Nucleation of superconductivity at a surface in a reversing magnetic field

The linearized Ginzburg–Landau operator H = −∂²/∂x² + (−i∂/∂y − A(x))² acts in the continuum half-plane, with ∂ψ/∂x = 0 at x = 0. The field B = A′ is 0.5 for 0 < x < 1.5, −0.5 for 1.5 < x < 3.5 and 1 for x > 3.5, and A(0) = 0. Enclose E, the bottom of the spectrum.

Bounds are rounded outwards (lower ones down, upper ones up), and the least values of G and the parabolas' minima are rounded down. Gaps come from the printed numbers.

Here A = ½x, −½x + 1.5 and x − 3.75 in turn. For ψ = e^(iky)f(x), the potential for f is (A − k)², with lowest level E(k).

From above, take f = 15 + 2x − x² on 0 < x < 5, and 0 elsewhere.
x | ∫f² | ∫f′² | ∫Af² | ∫A²f²
0 to 1.5 | 59553/160 | 3/2 | 181467/1280 | ≈71.1055
1.5 to 3.5 | 43943/120 | 62/3 | 56567/480 | 883933/13440
3.5 to 5 | 8523/160 | 129/2 | 639/80 | 107559/17920
The best k is ⟨A⟩ ≈ 0.33803, with energy 0.1095 + 0.1805 − 0.1143, so E ≤ 0.176.

At k = 0.4, for any continuous F, expanding ∫(f′ + Ff)² ≥ 0 bounds E(k) by the least of G = F′ − F² + (A − 0.4)².
x | F | G | least
0 to 0.25 | 0.04x | 0.2 − 0.4x + 0.2484x² | 0.115
0.25 to 0.5 | −0.01 + 0.08x | 0.2399 − 0.3984x + 0.2436x² | 0.101
0.5 to 0.75 | −0.03 + 0.12x | 0.2791 − 0.3928x + 0.2356x² | 0.117
0.75 to 1 | −0.03 + 0.12x | 0.2791 − 0.3928x + 0.2356x² | 0.115
1 to 1.25 | 0.01 + 0.08x | 0.2399 − 0.4016x + 0.2436x² | 0.081
1.25 to 1.5 | 0.01 + 0.08x | 0.2399 − 0.4016x + 0.2436x² | 0.118
1.5 to 1.75 | 0.01 + 0.08x | 1.2899 − 1.1016x + 0.2436x² | 0.108
1.75 to 2 | −0.06 + 0.12x | 1.3264 − 1.0856x + 0.2356x² | 0.097
2 to 2.25 | −0.14 + 0.16x | 1.3504 − 1.0552x + 0.2244x² | 0.112
2.25 to 2.5 | −0.14 + 0.16x | 1.3504 − 1.0552x + 0.2244x² | 0.109
2.5 to 2.75 | −0.14 + 0.16x | 1.3504 − 1.0552x + 0.2244x² | 0.114
2.75 to 3 | −0.03 + 0.12x | 1.3291 − 1.0928x + 0.2356x² | 0.105
3 to 3.25 | 0.21 + 0.04x | 1.2059 − 1.1168x + 0.2484x² | 0.091
3.25 to 3.5 | 0.6 − 0.08x | 0.77 − 1.004x + 0.2436x² | 0.080
3.5 to 3.75 | 0.18 + 0.04x | 17.2301 − 8.3144x + 0.9984x² | 0.091
3.75 to 4 | −0.57 + 0.24x | 17.1376 − 8.0264x + 0.9424x² | 0.110
above 4 | −2.01 + 0.6x | 13.7824 − 5.888x + 0.64x² | 0.240
The boundary term has the right sign, as F(0) = 0 ≥ 0, so E(0.4) ≥ 0.080, against an uncertified estimate of 0.142.

Outside −2.75 ≤ k ≤ 3.25, |A − k| ≥ 2.5 for 0 ≤ x ≤ 3.5. Any zero of A − k then has 2.5 magnetic lengths of uniform field on each side. Cut out with Neumann ends, that oscillator starts above 0.98|B|, and the potential is higher everywhere else, so E(k) ≥ 0.98. In between, E(k) − k² is a minimum of functions linear in k, so it's concave and lies above its chords. Fine step potentials bound E(k) at each node:
k | E(k) ≥ | parabola below E back to the last node (rounded) | its minimum
−2.75 | 8.687 | – | –
0.2 | 0.161 | k² − 0.3402k + 0.1890 | 0.160 at 0.17
0.4 | 0.142 | k² − 0.6950k + 0.2600 | 0.139 at 0.35
1 | 0.523 | k² − 0.7650k + 0.2880 | 0.142 at 0.4
2 | 0.998 | k² − 2.5250k + 2.0480 | 0.454 at 1.26
3.25 | 0.999 | k² − 5.2492k + 7.4964 | 0.607 at 2.62
The weakest stretch, 0.2 to 0.4, gives E ≥ 0.139.

Finite elements at k = 0.351 give E ≤ 0.140146. Adding nodes where the bound is weakest, with each E(k) bounded to five places:
nodes | weakest k | lower | gap/max abs(B) | seconds
2 | 0.89 | −4.6 | 4.7 | 0.5
4 | 0.21 | −0.10 | 0.24 | 0.9
7 | 0.34 | 0.140101 | 4.5e-5 | 1
With 7 nodes, the parabolas stay above the unrounded upper bound outside [0.2, 0.4], so any minimizing k lies there.

At k = 0.351, ⟨x⟩ ≈ 1.59, ⟨(A − k)²⟩ ≈ 0.0696 and E″ ≈ 1.8, and the regions hold 0.5321, 0.3966 and 0.0713 of the state (uncertified). The band dips at least 0.859 below the bulk Landau level 1.